The transverse-field Ising model on a polyhedron of 4 triangles, 4 quadrilaterals and 1 hexagon, at Γ = 1

With Pauli matrices on 10 sites, H = C − Γ Σ Xᵢ and C = Σ J ZᵢZⱼ over 17 bonds:
J = 1 on the path 1–2–…–10, 1–7, 1–10, 2–6, 3–6, 4–9, 5–8, 6–8, 8–10
Bound the lowest energy E₀.

Bounds are rounded outwards (lower ones down, upper ones up), and the values g(b) are rounded down before they are summed. Errors come from the printed bounds.

C is least, −11, in 2 configurations, such as {1,4,6,8} down, which frustrates 2–3, 6–8, 9–10. So −11 − 10×1 = −21 ≤ E₀ ≤ −11. Give each site half of its bonds' energy, of size at most ½Σ|J|. Xᵢ anticommutes with that, so E₀ ≥ −8×√(1² + 1.5²) − 2×√(1² + 2.5²) ≥ −19.808. That ignores frustration. Sharing out only 0.5C, and bounding the rest by C's minimum, E₀ ≥ −0.5×11 − 8×√(1² + 0.75²) − 2×√(1² + 1.25²) ≥ −18.702.

No off-diagonal element is positive, so E₀ ≥ min Hψ/ψ over configurations, for any ψ > 0 (Barta). Take ψ = r^(C/2) with r = 0.713. If flipping site i raises C by 2bᵢ, then Hψ/ψ = Σ g(bᵢ) with g(b) = −b/2 − 0.713ᵇ, which is at least −2.685 at b = 5, −1.863 at 3, −1.213 at 1, −0.903 at −1, −1.259 at −3, −2.927 at −5. The worst configuration at each value of C:
C | configurations | down spins of the worst | Hψ/ψ
−11 | 2 | {1,4,6,8} | 6g(3) + 4g(1) ≥ −16.03
−9 | 16 | {1,2,4,6,8} | 5g(3) + 4g(1) + g(−1) ≥ −15.07
−7 | 44 | {1,3,5,9} | 5g(3) + 2g(1) + 3g(−1) ≥ −14.45
−5 | 96 | {1,4,6} | g(5) + 2g(3) + 4g(1) + 2g(−1) + g(−3) ≥ −14.328
−3 | 180 | {2,3,5,7} | 3g(3) + 4g(1) + g(−1) + 2g(−3) ≥ −13.862
−1 | 208 | {1,3,9} | 3g(3) + 3g(1) + g(−1) + 3g(−3) ≥ −13.908
1 | 162 | {1,6} | g(5) + g(3) + 2g(1) + 3g(−1) + 3g(−3) ≥ −13.46
3 | 144 | {1,2,4} | g(3) + 3g(1) + 4g(−1) + g(−3) + g(−5) ≥ −13.3
5 | 106 | {1,4} | 2g(3) + 6g(−1) + 2g(−5) ≥ −14.998
7 | 32 | {6} | g(5) + 4g(−1) + 5g(−3) ≥ −12.592
9 | 16 | {1,2} | 2g(1) + 3g(−1) + 4g(−3) + g(−5) ≥ −13.098
11 | 16 | {1} | g(3) + 3g(−1) + 4g(−3) + 2g(−5) ≥ −15.462
17 | 2 | {} | 8g(−3) + 2g(−5) ≥ −15.926
So Barta's bound is E₀ ≥ −16.03.

The eigenvector certifies −13.94078 ≤ E₀ ≤ −13.94077. It has mean X ≈ 0.60, and weight ≈ 0.30 on the 2 minima of C. Optimized Barta and Rayleigh bounds, with sizes counted after symmetry, and errors from that upper end relative to the 2.94077 that it gains below −11:
  log ψ ∝ C (1 parameter): −16.020 (71%) and −13.580 (12%)
  a weight per bond (6 parameters): −14.970 (35%) and −13.756 (6.3%)
  + ZᵢZⱼ at distance 2 (13 parameters, 0.1 s): −14.234 (10%) and −13.909 (1.1%)
  + all ZᵢZⱼ (16 parameters): −14.206 (9.0%) and −13.916 (0.84%)
  + any function of each bᵢ (22 parameters, 0.1 s): −14.074 (4.5%) and −13.928 (0.43%)
Minimizing ⟨H⟩ subject only to ⟨O†O⟩ ≥ 0 needs no enumeration. It gives −14.551 (21%; 52 moments) with O spanned by 1 and single Paulis, −14.526 (20%; 116 moments) with bond ZZ too and −13.998 (1.9%; 743 moments, 1 s) with all bond strings.

The two simple lower bounds at other fields, each retuned, with wC shared out among the sites and the rest bounded by C's minimum:
Γ | w | anticommutation ≥ | r | Barta ≥ | E₀ ≤
0.25 | 0.1 | −12.94 | 0.52 | −11.74 | −11.18
3 | 1 | −34.65 | 0.8628 | −32.92 | −31.31
10 | 1 | −101.52 | 0.9527 | −101.00 | −100.41